A two-dimensional donor in a disc with a magnetic field: hypervirial bounds

In effective atomic units, H = ½(−i∇ + A)² − 2/r acts in the 2D continuum region r < 8, with ψ = 0 at r = 8. The vector potential A_φ = 0.05r describes a uniform field B = 0.1. States go as e^(imφ). Use moments of the density to locate E, the lowest level with m = −3, and its force on the wall at r = R = 8, meaning −∂E/∂R at fixed potential. Levels are counted within that sector.

Bounds, including intermediate ones, are rounded outwards (lower ones down, upper ones up), and the e at which the search starts is rounded down. Gaps come from the printed numbers.

Here ½(m/r + A_φ)² = 4.5/r² − 0.15 + 0.00125r². With r = 8x and e = 128E, u = √r × (radial function) obeys −u″ + Qu = eu, where Q = (35/4)/x² − 32/x − 96/5 + (256/25)x². Let ∫u² dx = 1 and w = u′(1)². For g(0) = 0, the commutator with g∂ + ∂g gives ⟨Dg⟩ = g(1)w, where Dg = ½g‴ + 2(e − Q)g′ − Q′g. So
  g = x: w = 2e + 32⟨1/x⟩ + 192/5 − (1024/25)⟨x²⟩
  g = x²: w = 4e⟨x⟩ − (35/2)⟨1/x⟩ + 96 + (384/5)⟨x⟩ − (1536/25)⟨x³⟩
  g = x³: w = 6e⟨x²⟩ − 32 + 160⟨x⟩ + (576/5)⟨x²⟩ − (2048/25)⟨x⁴⟩
  g = x⁴: w = 8e⟨x³⟩ − (81/2)⟨x⟩ + 224⟨x²⟩ + (768/5)⟨x³⟩ − (512/5)⟨x⁵⟩
  g = x⁵: w = 10e⟨x⁴⟩ − 40⟨x²⟩ + 288⟨x³⟩ + 192⟨x⁴⟩ − (3072/25)⟨x⁶⟩
  g = x⁶: w = 12e⟨x⁵⟩ − (55/2)⟨x³⟩ + 352⟨x⁴⟩ + (1152/5)⟨x⁵⟩ − (3584/25)⟨x⁷⟩
  g = x⁷: w = 14e⟨x⁶⟩ + 416⟨x⁵⟩ + (1344/5)⟨x⁶⟩ − (4096/25)⟨x⁸⟩
  g = x⁸: w = 16e⟨x⁷⟩ + (91/2)⟨x⁵⟩ + 480⟨x⁶⟩ + (1536/5)⟨x⁷⟩ − (4608/25)⟨x⁹⟩
If Dg > 0 inside and g(1) ≤ 0, the two sides have opposite signs, so no level has that e. Dg is linear in e, so checking two energies excludes all between. The windows below are placed knowing the levels, from local-energy bounds.

The terms −0.15 + 0.00125r² are at least −0.15. Removing the wall at r = 8 lowers every level, to the Coulomb level n = 3 + 1/2 = 7/2, so E ≥ −2²/(2·3.5²) − 0.15 ≥ −0.3133. The search therefore starts at e = −41.

g = 3x + 5x² − 69x³ + 139x⁴ − 110x⁵ + 32x⁶ has g(1) = 0 and
  x·Dg = e(6x + 20x² − 414x³ + 1112x⁴ − 1100x⁵ + 384x⁶) + 17/2 + (14016/5)x − (32571/2)x² + (686608/25)x³ − (57584/5)x⁴ − (105088/25)x⁵ − (34304/5)x⁶ + (67584/5)x⁷ − (114688/25)x⁸.
At e = −41 that is 17/2 + (12786/5)x − (34211/2)x² + (1110958/25)x³ − (285544/5)x⁴ + (1022412/25)x⁵ − (113024/5)x⁶ + (67584/5)x⁷ − (114688/25)x⁸, which stays above 6.5 on 0 < x < 1, coming closest near x = 0.86.
At e = −38 that is 17/2 + (12876/5)x − (34091/2)x² + (1079908/25)x³ − (268864/5)x⁴ + (939912/25)x⁵ − (107264/5)x⁶ + (67584/5)x⁷ − (114688/25)x⁸, which stays above 0.28 on 0 < x < 1, coming closest near x = 0.53.
This excludes −41 ≤ e ≤ −38.

g = 2x − 22x² + 140x³ − 413x⁴ + 587x⁵ − 400x⁶ + 106x⁷ has g(1) = 0 and
  x·Dg = e(4x − 88x² + 840x³ − 3304x⁴ + 5870x⁵ − 4800x⁶ + 1484x⁷) + 449 − (32576/5)x + (374369/10)x² − (2498648/25)x³ + (2949272/25)x⁴ − (197824/5)x⁵ − (28864/5)x⁶ − (1090944/25)x⁷ + 57344x⁸ − (434176/25)x⁹.
At e = −38 that is 449 − (33336/5)x + (407809/10)x² − (3296648/25)x³ + (6088072/25)x⁴ − (1313124/5)x⁵ + (883136/5)x⁶ − (2500744/25)x⁷ + 57344x⁸ − (434176/25)x⁹, which stays above 3 on 0 < x < 1, coming closest near x = 0.27.
At e = −32 that is 449 − (33216/5)x + (402529/10)x² − (3170648/25)x³ + (5592472/25)x⁴ − (1137024/5)x⁵ + (739136/5)x⁶ − (2278144/25)x⁷ + 57344x⁸ − (434176/25)x⁹, which stays above 0.12 on 0 < x < 1, coming closest near x = 0.50.
This excludes −38 ≤ e ≤ −32.

g = x − 9x² + 153x³ − 1271x⁴ + 4592x⁵ − 8392x⁶ + 8216x⁷ − 4132x⁸ + 842x⁹ has g(1) = 0 and
  x·Dg = e(2x − 36x² + 918x³ − 10168x⁴ + 45920x⁵ − 100704x⁶ + 115024x⁷ − 66112x⁸ + 15156x⁹) + 379/2 − (28608/5)x + (752643/10)x² − (11269984/25)x³ + (33965084/25)x⁴ − (52121344/25)x⁵ + (7132418/5)x⁶ − (6121504/25)x⁷ + (9794368/25)x⁸ − (26377856/25)x⁹ + (19040256/25)x¹⁰ − (862208/5)x¹¹.
At e = −16 that is 379/2 − (28768/5)x + (758403/10)x² − (11637184/25)x³ + (38032284/25)x⁴ − (70489344/25)x⁵ + (15188738/5)x⁶ − (52131104/25)x⁷ + (36239168/25)x⁸ − (32440256/25)x⁹ + (19040256/25)x¹⁰ − (862208/5)x¹¹, which stays above 1.8 on 0 < x < 1, coming closest near x = 0.68.
At e = −12 that is 379/2 − (28728/5)x + (756963/10)x² − (11545384/25)x³ + (37015484/25)x⁴ − (65897344/25)x⁵ + (13174658/5)x⁶ − (40628704/25)x⁷ + (29627968/25)x⁸ − (30924656/25)x⁹ + (19040256/25)x¹⁰ − (862208/5)x¹¹, which stays above 1.3 on 0 < x < 1, coming closest near x = 0.75.
This excludes −16 ≤ e ≤ −12.

Local-energy bounds show that the lowest level is the only one between e = −32 and −16, with the next Δ ≈ 43.8 higher. For each degree of g, linear programs extend chains of excluded windows inwards from those two values until the steps become small, each aimed part of the way to the known level and checked exactly. On what is left, any g with g(1) = 1 puts w between the extremes of Dg.
degree | new windows | e ≥ | e ≤ | gap/Δ | w ≥ | w ≤ | seconds
4 | 0 | −32 | −16 | 0.37 | 10 | 54 | 0.07
6 | 0 | −32 | −16 | 0.37 | 20 | 54 | 0.09
8 | 3 | −31 | −16 | 0.34 | 24 | 54 | 0.2
10 | 15 | −29.00 | −28.50 | 0.011 | 26.60 | 27.53 | 0.5
12 | 8 | −28.744 | −28.670 | 0.0017 | 27.08 | 27.22 | 0.4
14 | 14 | −28.7082 | −28.7001 | 1.8e-4 | 27.146 | 27.162 | 0.7
16 | 14 | −28.70613 | −28.70580 | 7.5e-6 | 27.14990 | 27.15051 | 1
The best of these give −0.2242667 ≤ E ≤ −0.2242640, and the force w/(2R³) = w/1024 lies between 0.02651357 and 0.02651417.

The eigenfunction has e ≈ −28.71, ⟨1/x⟩ ≈ 1.892, ⟨x⟩ ≈ 0.5733 and ⟨x²⟩ ≈ 0.3511 (uncertified), so the first relation reads w ≈ −57.42 + 60.54 + 38.40 − 14.38 ≈ 27.1.